Blume–Capel model on the ABC-stacked triangular lattice, with J₁, J₂, h and D

The infinite ABC-stacked triangular lattice consists of the integer points (x, y, z) with x − y ≡ z mod 3, with metric R² = x² + xy + y² + 4z². Each site has a spin S = 0 or ±1, and H = Σ J SᵢSⱼ + Σ D Sᵢ² − Σ h Sᵢ, counting each pair once, with couplings labelled by symmetry class.

class | R² | example | pairs per site
1 | 3 | (0,0,0) to (1,1,0) | 3
2 | 5 | (0,0,0) to (1,0,1) | 3

Bound the ground-state energy per site, E₀, for (J₁, J₂, h, D) = (4, 4, 47, 4), (12, 13, 40, 26), (3, −1, 6, 3) and (3, −2, 10, 4).

With spatial averages M = ⟨S⟩, Q = ⟨S²⟩ and C = ⟨SᵢSⱼ⟩, the energy per site is E = 3J₁C₁ + 3J₂C₂ − hM + DQ. An inequality that holds in every state of a small cluster can be averaged over all the cluster's symmetry images. That makes it a linear constraint on these moments in any configuration, periodic or not. Below, a, b, c, … are the values on a cluster's sites, in order, and brackets give the classes of their pairs. Each step adds a constraint that the last optimum violates, and minimizes E again. The steps were picked from a wider search, with the final certificate known.

For (4, 4, 47, 4), E = −47M + 4Q + 12C₁ + 12C₂. Term by term, E ≥ −71 at the moments (M, Q, C₁, C₂) = (1, 0, −1, −1).
On the site a (0,0,0), the integer N = a has ⟨N⟩ = M and ⟨N²⟩ = Q, so N(N−1) ≥ 0 gives L₁ = −M + Q ≥ 0. It was −1 at the last optimum; now linear programming gives E ≥ −67 at (1, 1, −1, −1).
On (0,0,0), (1,1,0) [in class 1], (a+b−1)(a+b−2) ≥ 0 gives L₂ = 1 − 3M + Q + C₁ ≥ 0. It was −2; now E ≥ −43 at (1, 1, 1, −1).
On (0,0,0), (1,0,1) [in class 2], (a+b)(a+b−1) ≥ 0 gives L₃ = −M + Q + C₂ ≥ 0. It was −1; now E ≥ −95/3 at (1/3, 1, −1, −2/3).
On the sites of L₂, (a+b)(a+b−1) ≥ 0 gives L₄ = −M + Q + C₁ ≥ 0. It was −1/3; now E ≥ −63/2 at (1/2, 1, −1/2, −1/2).
On the sites of L₃, −a − b + ab ≥ −1 in all 3² states, so L₅ = 1 − 2M + C₂ ≥ 0. It was −1/2; now E ≥ −51/2 at (1/2, 1, −1/2, 0).
On the sites of L₂, −a − b + ab ≥ −1 in all 3² states, so L₆ = 1 − 2M + C₁ ≥ 0. It was −1/2; now E ≥ −43/2 at (1/2, 1/2, 0, 0).
On the tetrahedron a (2,−1,0), b (0,0,0), c (1,1,0), d (1,0,1) [ab, ac, bc in class 1; ad, bd, cd in 2], N = a+b+c+d has ⟨N⟩ = 4M and ⟨N²⟩ = 4Q + 6C₁ + 6C₂, so (N−2)(N−3) ≥ 0 gives L₇ = 3 − 10M + 2Q + 3C₁ + 3C₂ ≥ 0. It was −1; now E ≥ −81/4 at (3/4, 3/4, 1/2, 1/2).
The certificate is E + 81/4 = (3/2)L₁ + (33/4)L₅ + (33/4)L₆ + (5/4)L₇, in which no term is negative. From above, a search of periodic cells suggests S = 0 at (0,0,0); otherwise S = +1, with periods (2,0,−1), (2,−2,1), (0,2,1) (4-site cell). Per cell SᵢSⱼ sums to 6 over 12 and 6 over 12 pairs, which matches the optimum, so E₀ = −81/4.
Relative to the ordering energy (a uniformly random configuration’s energy minus this one’s), 8/3 + 81/4 = 275/12, the gap went 221%, 204%, 99%, 50%, 49%, 23%, 5.5%, 0, and dropping one constraint reopens it to 12% (L₅), 5.9% (L₆) or 5.5% (L₇). Dropping just L₁ costs nothing. For general couplings the multipliers are (h + D − 6J₁ − 6J₂)/2 on L₁, (3h − 18J₁ − 6J₂ − 3D)/4 on L₅, (3h − 6J₁ − 18J₂ − 3D)/4 on L₆ and (6J₁ + 6J₂ − h + D)/4 on L₇. Varying h alone, the proof holds for 44 ≤ h ≤ 52. Below 44 the structure is beaten by S = −1 at (0,0,0); otherwise S = +1, with periods (2,0,−1), (2,−2,1), (0,2,1) (4-site cell), with moments (1/2, 1, 0, 0). Above 52 it is beaten by S = +1 everywhere, with moments (1, 1, 1, 1).

For (12, 13, 40, 26), E = −40M + 26Q + 36C₁ + 39C₂. With L₁ to L₇, E ≥ −189/4 at (−1/8, 7/8, −1, −1).
On the sites of L₇, N = a+b+c+d has ⟨N⟩ = 4M and ⟨N²⟩ = 4Q + 6C₁ + 6C₂, so N(N−1) ≥ 0 gives L₈ = −2M + 2Q + 3C₁ + 3C₂ ≥ 0. It was −4; now E ≥ −11/2 at (3/8, 5/8, 1/12, −1/4).
On the sites of L₇, N = a+b+c+d has ⟨N⟩ = 4M and ⟨N²⟩ = 4Q + 6C₁ + 6C₂, so (N−1)(N−2) ≥ 0 gives L₉ = 1 − 6M + 2Q + 3C₁ + 3C₂ ≥ 0. It was −1/2; now E ≥ −4 at (1/4, 3/4, 1/6, −1/2).
On the sites of L₇, N = a+b+c+2d has ⟨N⟩ = 5M and ⟨N²⟩ = 7Q + 6C₁ + 12C₂, so (N−1)(N−2) ≥ 0 gives L₁₀ = 2 − 15M + 7Q + 6C₁ + 12C₂ ≥ 0. It was −3/2; now E ≥ −7/2 at (1/4, 1/4, 0, 0).
The certificate is E + 7/2 = L₃ + (17/2)L₈ + (17/6)L₉ + (1/3)L₁₀. Take S = +1 at (0,0,0); otherwise S = 0, with periods (2,0,−1), (2,−2,1), (0,2,1) (4-site cell). Per cell SᵢSⱼ sums to 0 over 12 and 0 over 12 pairs, which matches the optimum, so E₀ = −7/2.
Relative to the ordering energy, 52/3 + 7/2 = 125/6, the gap went 210%, 9.6%, 2.4%, 0, and dropping one constraint reopens it to 136% (L₈), 5.5% (L₉) or 2.4% (L₁₀). Dropping just L₃ costs nothing. For general couplings the multipliers are 2D − J₁ − 3J₂ on L₃, (4J₁ − h + D)/4 on L₈, (8J₁ − 24J₂ + 3h + 5D)/12 on L₉ and (3J₂ − J₁ − D)/3 on L₁₀. Varying h alone, the proof holds for 86/3 ≤ h ≤ 74.

For (3, −1, 6, 3), E = −6M + 3Q + 9C₁ − 3C₂. With L₁ to L₁₀, E ≥ −9 at (0, 1, −1, 1).
On (2,−1,0), (0,0,0), (1,1,0) [all pairs in class 1], (a+b+c)(a+b+c−1) ≥ 0 gives L₁₁ = −M + Q + 2C₁ ≥ 0. It was −1; now E ≥ −5 at (1/3, 1, −1/3, 1).
On (0,0,0), (1,1,0), (1,0,1) [ab in 1; ac, bc in 2], (a+b−c)(a+b−c−1) ≥ 0 gives L₁₂ = −M + 3Q + 2C₁ − 4C₂ ≥ 0. It was −2; now E ≥ −7/2 at (1/3, 1, −1/3, 1/2).
On the tetrahedron a (2,−1,0), b (0,0,0), c (1,1,0), d (1,0,1), add these lines, whose means follow the arrows:
  d − (a + b + c) → −2M
  ab + ac + bc → 3C₁
  −(ad + bd + cd) → −3C₂
Over 3⁴ states the least sum is −2, so L₁₃ = 2 − 2M + 3C₁ − 3C₂ ≥ 0. It was −7/6; now E ≥ −42/17 at (8/17, 10/17, −1/17, 5/17).
On the sites of L₁₁, (a+b+c−1)(a+b+c−2) ≥ 0 gives L₁₄ = 2 − 9M + 3Q + 6C₁ ≥ 0. It was −14/17; now E ≥ −7/3 at (1/3, 11/18, −5/36, 11/36).
The certificate is E + 7/3 = (5/2)L₁₁ + L₁₃ + (1/6)L₁₄. Take S = −1 where y ≡ 0 mod 3; otherwise S = +1 (3-site cell). Per cell SᵢSⱼ sums to −3 over 9 and 1 over 9 pairs, and the moments are (1/3, 1, −1/3, 1/9), so E₀ = −7/3.
Relative to the ordering energy, 2 + 7/3 = 13/3, the gap went 154%, 62%, 27%, 3.2%, 0, and dropping one constraint reopens it to 26% (L₁₁), 27% (L₁₃) or 3.2% (L₁₄). The simpler choice of S = −1 where x + z ≡ 0 mod 2; otherwise S = +1 (2-site cell) has moments (0, 1, −1/3, 1/3), so the certificate's nonzero terms are L₁₁ = 1/3 and L₁₄ = 3, and it lies (5/2)·(1/3) + (1/6)·3 = 4/3 above the lower bound.

For (3, −2, 10, 4), E = −10M + 4Q + 9C₁ − 6C₂. With L₁ to L₁₄, E ≥ −25/6 at (5/8, 17/24, 1/4, 1/2).
On a (2,−1,0), b (0,0,0), c (−2,1,0), d (1,1,0), e (−1,2,0), f (0,3,0), g (1,0,1), k (−1,1,1), l (0,2,1), add:
  −(g + k + l) − 3(a + c + f) − 5(b + d + e) → −27M
  a² + b² + c² + d² + e² + f² + g² + k² + l² → 9Q
  2(ab + ad + bc + bd + be + ce + de + df + ef + gk + gl + kl) → 24C₁
  −2(ag + bg + bk + ck + dg + dl + ek + el + fl) → −18C₂
Over 3⁹ states the least sum is −12, so L₁₅ = 4 − 9M + 3Q + 8C₁ − 6C₂ ≥ 0. It was −1/2; now E ≥ −31/8 at (1/3, 7/12, −1/8, 7/24).
On a (2,−1,0), b (0,0,0), c (3,0,0), d (1,1,0), e (−1,2,0), f (2,2,0), g (0,3,0), k (1,0,1), l (2,1,1), m (0,2,1), add:
  −3(a + b + c + e + f + g + k + l + m) − 13d → −40M
  7d² + 3(k² + l² + m²) + a² + b² + c² + e² + f² + g² → 22Q
  4(ad + bd + cd + de + df + dg + kl + km + lm) + 2(ab + cf + eg) → 42C₁
  −2(ak + bk + cl + em + fl + gm) − 4(dk + dl + dm) → −24C₂
Over 3¹⁰ states the least sum is −10, so L₁₆ = 5 − 20M + 11Q + 21C₁ − 12C₂ ≥ 0. It was −11/8; now E ≥ −15/4 at (7/12, 7/12, 1/4, 5/12).
On the sites of L₁₆, add:
  −3(a + b + c + e + f + g) − 8d → −26M
  2(d² + k² + l² + m²) + a² + b² + c² + e² + f² + g² → 14Q
  2(ab + ad + bd + cd + cf + de + df + dg + eg + kl + km + lm) → 24C₁
  −2(ak + bk + cl + dk + dl + dm + em + fl + gm) → −18C₂
Over 3¹⁰ states the least sum is −8, so L₁₇ = 4 − 13M + 7Q + 12C₁ − 9C₂ ≥ 0. It was −1/4; now E ≥ −93/25 at (8/15, 52/75, 3/25, 28/75).
The certificate is E + 93/25 = (1/10)L₁₄ + (33/50)L₁₅ + (2/25)L₁₆ + (3/25)L₁₇. Take S = 0 where y ≡ 0 mod 3; otherwise S = +1 (3-site cell). Per cell SᵢSⱼ sums to 3 over 9 and 4 over 9 pairs, and the moments are (2/3, 2/3, 1/3, 4/9), so −93/25 ≤ E₀ ≤ −11/3. The gap, (2/25)·(2/3) = 4/75, comes from L₁₆ = 2/3. The search did not close it.
Relative to the ordering energy, 8/3 + 11/3 = 19/3, the gap went 7.9%, 3.3%, 1.3%, 0.84%, and dropping one constraint widens it to 1.2% (L₁₄), 2.6% (L₁₅), 1.8% (L₁₆) or 1.3% (L₁₇). The simpler choice of S = +1 everywhere has moments (1, 1, 1, 1), so the certificate's nonzero terms are L₁₄ = 2, L₁₆ = 5 and L₁₇ = 1, and it lies (1/10)·2 + (2/25)·5 + (3/25)·1 = 18/25 above the lower bound.

The searches whose results were kept took 2 s.